Consistent marginals for the spin-½ XYZ bond-alternating chain

Each cell n ∈ ℤ has spins aₙ and bₙ of length ½ (ħ = 1), and

H = Σₙ [−aˣₙbˣₙ − 0.25 (aʸₙbʸₙ + bˣₙaˣₙ₊₁) − 1.5 aᶻₙbᶻₙ − 0.0625 bʸₙaʸₙ₊₁ − 0.375 bᶻₙaᶻₙ₊₁].

Bound the ground-state energy per cell, e, by requiring a cluster's density matrix to look translation invariant.

Gaps and percentages come from the printed, rounded numbers, unless stated otherwise.

On the consecutive sites a₁, b₁, a₂, b₂, a₃ (written a₁…a₃), sharing each term equally among its copies gives

K = −(1/2) (aˣ₁bˣ₁ + aˣ₂bˣ₂) − (1/8) (aʸ₁bʸ₁ + aʸ₂bʸ₂ + bˣ₁aˣ₂ + bˣ₂aˣ₃) − (3/4) (aᶻ₁bᶻ₁ + aᶻ₂bᶻ₂) − (1/32) (bʸ₁aʸ₂ + bʸ₂aʸ₃) − (3/16) (bᶻ₁aᶻ₂ + bᶻ₂aᶻ₃),

whose translates add up to H. The sectors of K begin at −0.584121 for even parity of the number of steps down from all spins up and −0.584121 for odd. So e ≥ −0.58413 (bounds are verified and rounded outwards). Averaged over translations, the true state has the same reduced density matrix (marginal) on a₁b₁a₂ and a₂b₂a₃, and minimizing ⟨K⟩ under that condition raises the bound to −0.57998. To see what matters, each row below requires one more operator to have the same mean on all its copies in the cluster. Each was picked for its gain and simplicity, from up to 13 tried at that step. Any last rows that gained almost nothing are left out.

operator | copies' means in the previous optimal density matrix | e ≥ | part of the full gain so far | lost if only this row is dropped (from unrounded values)
aʸₙbʸₙ | −0.238, −0.211 | −0.58054 | 87% | 34%
aᶻₙbᶻₙ | 0.249, 0.247 | −0.58016 | 96% | 10%
bᶻₙaᶻₙ₊₁ | 0.077, 0.089 | −0.58000 | 99.5% | 4%

The multipliers of these conditions add terms that cancel between translates. Rounded, they give the certificate

K′ = −0.5 aˣ₁bˣ₁ − 0.5 aˣ₂bˣ₂ − 0.3 aʸ₁bʸ₁ + 0.05 aʸ₂bʸ₂ − 0.4 aᶻ₁bᶻ₁ − 1.1 aᶻ₂bᶻ₂ − 0.125 bˣ₁aˣ₂ − 0.125 bˣ₂aˣ₃ − 0.03125 bʸ₁aʸ₂ − 0.03125 bʸ₂aʸ₃ − 0.2 bᶻ₁aᶻ₂ − 0.175 bᶻ₂aᶻ₃.

The sectors of K′ begin at −0.580224 for even parity and −0.580224 for odd. So e ≥ −0.58023. The last row's −0.58000 uses the multipliers before rounding, and the full −0.57998 uses all the conditions, in separate certificates.

On a₁…a₄, equal shares give −0.58191, and equal marginals on a₁…a₃ and a₂…a₄ give −0.57806.

operator | copies' means in the previous optimal density matrix | e ≥ | part of the full gain so far | lost if only this row is dropped (from unrounded values)
aʸₙbʸₙ | −0.240, −0.229, −0.210 | −0.57945 | 64% | 50%
aᶻₙaᶻₙ₊₁ | 0.085, 0.055, 0.085 | −0.57851 | 88% | 25%
bˣₙaˣₙ₊₁ | 0.027, 0.019, 0.035 | −0.57829 | 94% | 6%

Rounded, the multipliers of these conditions give

K″ = −0.34 aˣ₁bˣ₁ − 0.32 aˣ₂bˣ₂ − 0.34 aˣ₃bˣ₃ − 0.3 aʸ₁bʸ₁ + 0.05 aʸ₂bʸ₂ − 0.5 aᶻ₁bᶻ₁ − 0.5 aᶻ₂bᶻ₂ − 0.5 aᶻ₃bᶻ₃ − 0.08 bˣ₁aˣ₂ − 0.11 bˣ₂aˣ₃ − 0.06 bˣ₃aˣ₄ − 0.02 bʸ₁aʸ₂ − 0.0225 bʸ₂aʸ₃ − 0.02 bʸ₃aʸ₄ − 0.12 bᶻ₁aᶻ₂ − 0.135 bᶻ₂aᶻ₃ − 0.12 bᶻ₃aᶻ₄ + 0.02 aᶻ₁aᶻ₂ − 0.06 aᶻ₂aᶻ₃ + 0.04 aᶻ₃aᶻ₄.

The sectors of K″ begin at −0.578305 for even parity and −0.578305 for odd. So e ≥ −0.57831. The last row's −0.57829 uses the multipliers before rounding, and the full −0.57806 uses all the conditions, in separate certificates.

Matrix-product states of bond dimension χ give e ≤ −0.5742 (χ = 2), −0.57724 (χ = 4) and −0.57725 (χ = 8 to 32). The best product state found has −0.46875, so the correlation energy is about 0.10850. The table's three lower bounds impose no condition, equal means for the terms of H, and equal marginals. The gap from the third to −0.57725 is given relative to the correlation energy.

best cluster tried of each length | states | no condition | terms of H | marginals | gap | time
a₁b₁a₂ | 8 | −0.590 | −0.590 | −0.590 | 12% | 0.02 s
a₁…b₂ | 16 | −0.590 | −0.590 | −0.590 | 12% | 0.02 s
a₁…a₃ | 32 | −0.58413 | −0.5800 | −0.57998 | 2.5% | 0.03 s
a₁…b₃ | 64 | −0.5841 | −0.5800 | −0.57998 | 2.5% | 0.04 s
a₁…a₄ | 128 | −0.58191 | −0.57806 | −0.57806 | 0.75% | 0.1 s
a₁…b₄ | 256 | −0.5819 | −0.57806 | −0.57806 | 0.75% | 1 s

Hence −0.57806 ≤ e ≤ −0.57725. The lower bound comes from the marginals on a₁…a₄, by a separate certificate that is not printed. On a₁…b₄, operators outside H add nothing to the digits of −0.57806.

uncertified mean | optimum on 5 spins | on 8 | trial state
aˣₙbˣₙ | 0.229 | 0.231 | 0.234
aʸₙbʸₙ | −0.226 | −0.229 | −0.232
aᶻₙbᶻₙ | 0.247 | 0.248 | 0.248
bˣₙaˣₙ₊₁ | 0.026 | 0.024 | 0.023
bʸₙaʸₙ₊₁ | −0.004 | −0.003 | −0.002
bᶻₙaᶻₙ₊₁ | 0.081 | 0.071 | 0.063

The optimum has entropy 1.00 bits on a₁…a₃ but 1.13 on a₁b₁a₂, a drop that no translation-invariant state can have. On a₁…b₄ the drop is 0.27 bits.

With coefficient g on O = bᶻₙaᶻₙ₊₁, equal marginals within a₁…a₄ and freshly optimized trial states with χ ≤ 16 give:

g | e ≥ | e ≤ | product state | gap | ⟨O⟩ at the optimum | in the trial state
−0.1875 | −0.568573 | −0.568489 | −0.421875 | 0.057% | 0.032 | 0.030
−0.375 | −0.57806 | −0.57725 | −0.46875 | 0.75% | 0.071 | 0.063
−0.5625 | −0.5958 | −0.5925 | −0.5156 | 4.3% | 0.118 | 0.101
−0.75 | −0.6222 | −0.6159 | −0.5625 | 12% | 0.162 | 0.155
−1.125 | −0.6938 | −0.6902 | −0.6562 | 11% | 0.212 | 0.219